Moment hierarchy for the spin-1/2 XYZ model in a field on the star lattice with centred dodecagons, J = (1, 1, 1), η = 0.8, Δ = −0.3, h = 2

Spins 1/2 with Pauli matrices X, Y, Z sit on the infinite star lattice with centred dodecagons. Its 2D cell has seven sites (A, B1 to B6), and B5(1,−1) is B5 shifted by (1,−1) cells. Each cell's 21 bonds form three symmetry classes:
class 1, J₁ = 1: B1–B2, B1–B3, B2–B3, B4–B5, B4–B6, B5–B6 (making triangles)
class 2, J₂ = 1: B1–B5(1,−1), B2–B4, B3–B6(1,0) (making dimers)
class 3, J₃ = 1: A–B1(0,1), A–B1(−1,1), A–B2, A–B2(0,1), A–B3, A–B3(−1,1), A–B4, A–B4(0,1), A–B5, A–B5(1,0), A–B6(1,0), A–B6(0,1) (spokes, making a connected net)
H = Σ J (XᵢXⱼ + η YᵢYⱼ + Δ ZᵢZⱼ) − h Σ Zᵢ counts each bond once, with η = 0.8, Δ = −0.3 and h = 2. Bound the ground-state energy per site, e.

Bounds and proved ranges are rounded outwards (lower ends down, upper ends up), and the levels in the term-by-term sum down. Gaps and percentages come from the printed numbers.

Let x₁, x₂, x₃ be the means of ⟨XX⟩ over each class, y₁, y₂, y₃ those of ⟨YY⟩ over each class, z₁, z₂, z₃ those of ⟨ZZ⟩ over each class and m(A), m(B) those of ⟨Z⟩ over each letter's sites. Then e = (6/7)x₁ + (3/7)x₂ + (12/7)x₃ + (24/35)y₁ + (12/35)y₂ + (48/35)y₃ − (9/35)z₁ − (9/70)z₂ − (18/35)z₃ − (2/7)m(A) − (12/7)m(B). Let each bond take the field (1/6)|J| from an A site and 0.4 |J| from a B site. One bond splits into blocks with ZZ = −1 and 1, with levels −1.5, 2.1, −0.3 ± √0.68 in classes 1 and 2; 0.3 ± √(1.8² + (7/30)²), −0.3 ± √(13/36) in class 3. Term by term, e ≥ −(9/7) × 1.5 − (12/7) × 1.5151 > −4.5259.

Any state bounds e from above. These repeat a unit along the given cell vectors, perhaps with commuting or disjoint gates on top, so that interval arithmetic can evaluate them on the infinite lattice.
optimized unit | repeated by | e ≤
seven unentangled spins | (1,0) (0,1) | −2.9 + 10⁻⁶
seven spins with 21 commuting gates exp(−iθSᶻSᶻ), one a bond, in local axes | (1,0) (0,1) | −2.9054
one 15-site and one 13-site cluster | (2,−4) (1,0) | −2.9043
one 15-site and one 13-site cluster joined by five 4-site and one 3-site gate | (2,−4) (1,0) | −2.9056

The matrix ⟨P†Q⟩ over any list of operators is positive semidefinite in every state. A ground state averaged over symmetries keeps its energy, so entries can be equated under translations and 12 point operations, and many vanish or coincide by spin symmetries and time reversal. Optimizing over the remaining entries, or moments, is a semidefinite program, whose dual certificate is verified in interval arithmetic. Lists are centred on A and B1, with 1 included, and reach is the sum of an operator's sites' distances from the centre, in bonds. For example, with A, B2, B3, B4 as sites 0 to 3, the matrix's real part includes
P \ Q | X₀ | X₁ | X₂ | iZ₀Y₂ | iZ₀Y₃
X₀ | 1 | x₃ | x₃ | y₃ | y₃
X₁ | x₃ | 1 | x₁ | 0 | 0
X₂ | x₃ | x₁ | 1 | −z₃ | 0
iZ₀Y₂ | y₃ | 0 | −z₃ | 1 | ⟨Y₂Y₃⟩
iZ₀Y₃ | y₃ | 0 | 0 | ⟨Y₂Y₃⟩ | 1

rung | operators added (how many at each centre) | moments | e ≥ | relative gap to −2.9056 | seconds
1 | X, Y, Z to reach 1 (39+18); H's own bond strings to reach 1 (36+15) | 89 | −2.9102 | 0.16% | <0.1
2 | X, Y, Z to reach 2 (75+75); H's own bond strings to reach 2 (72+30) | 530 | −2.9084 | 0.096% | 0.3
3 | other Pauli strings on bonds to reach 2 (144+60) | 997 | −2.9068 | 0.041% | 1
4 | X, Y, Z to reach 6 (597+621) | 4265 | −2.9067 | 0.038% | 68

Starting from rung 3's −2.9068, each group of operators is either dropped or extended by one shell, and the extensions' gains were used to choose rung 4:
operators | e ≥ if dropped | next reach (how many) | moments | e ≥ if extended
X, Y, Z | −2.9091 | 3 (201+138) | 1595 | −2.9067
H's own bond strings | −2.9068 | 3 (144+102) | 1837 | −2.9068
other Pauli strings on bonds | −2.9084 | 3 (288+204) | 2131 | −2.9068
Dropping X, Y, Z costs most, 0.0023 or 192% of that rung's gap.

Rung 4 raises the −4.5259 found by hand to −2.9067, with a separate certificate that isn't printed. So −2.9067 ≤ e ≤ −2.9056. Minimizing and maximizing a mean under rung 3 and e ≤ −2.9056 bounds it too.
symmetry-averaged mean | rung 4, uncertified | best trial state | proved range
x₁ | −0.024 | −0.023 | −0.043 to −0.004
x₂ | −0.025 | −0.027 | −0.057 to 0.006
x₃ | −0.021 | −0.015 | not run
y₁ | 0.024 | 0.023 | not run
y₂ | 0.025 | 0.027 | not run
y₃ | 0.020 | 0.015 | not run
z₁ | 0.997 | 0.998 | not run
z₂ | 0.997 | 0.998 | not run
z₃ | 0.996 | 0.997 | not run
m(A) | 0.997 | 0.998 | not run
m(B) | 0.998 | 0.999 | ≥ 0.995
XX on A–B1 (2 steps) | 0.008 | not run | −0.015 to 0.032
XX on A–A(1,0) (2 steps) | 0.007 | not run | −0.020 to 0.047
XX on A–B2(1,0) (3 steps) | −0.006 | not run | −0.039 to 0.019
XX on A–B1(1,0) (3 steps) | 0.000 | not run | not run
XX on A–B1(0,−1) (4 steps) | 0.001 | not run | not run

At other values of h, rung 3 and a state with commuting gates, its repeating unit and angles chosen afresh for each row, give these bounds, beside some of the rung's uncertified means:
h | e ≥ | e ≤ | relative gap | m(A) | m(B) | XX on A–B1
0.5 | −1.5171 | −1.4117 | 7.5% | 0.23 | 0.34 | 0.16
1 | −1.9114 | −1.9066 | 0.25% | 0.99 | 0.99 | 0.03
1.5 | −2.4082 | −2.4059 | 0.096% | 0.99 | 1.00 | 0.01
2.5 | −3.4060 | −3.4049 | 0.032% | 1.00 | 1.00 | 0.01
3 | −3.9053 | −3.9045 | 0.020% | 1.00 | 1.00 | 0.01
4 | −4.9045 | −4.9039 | 0.012% | 1.00 | 1.00 | 0.004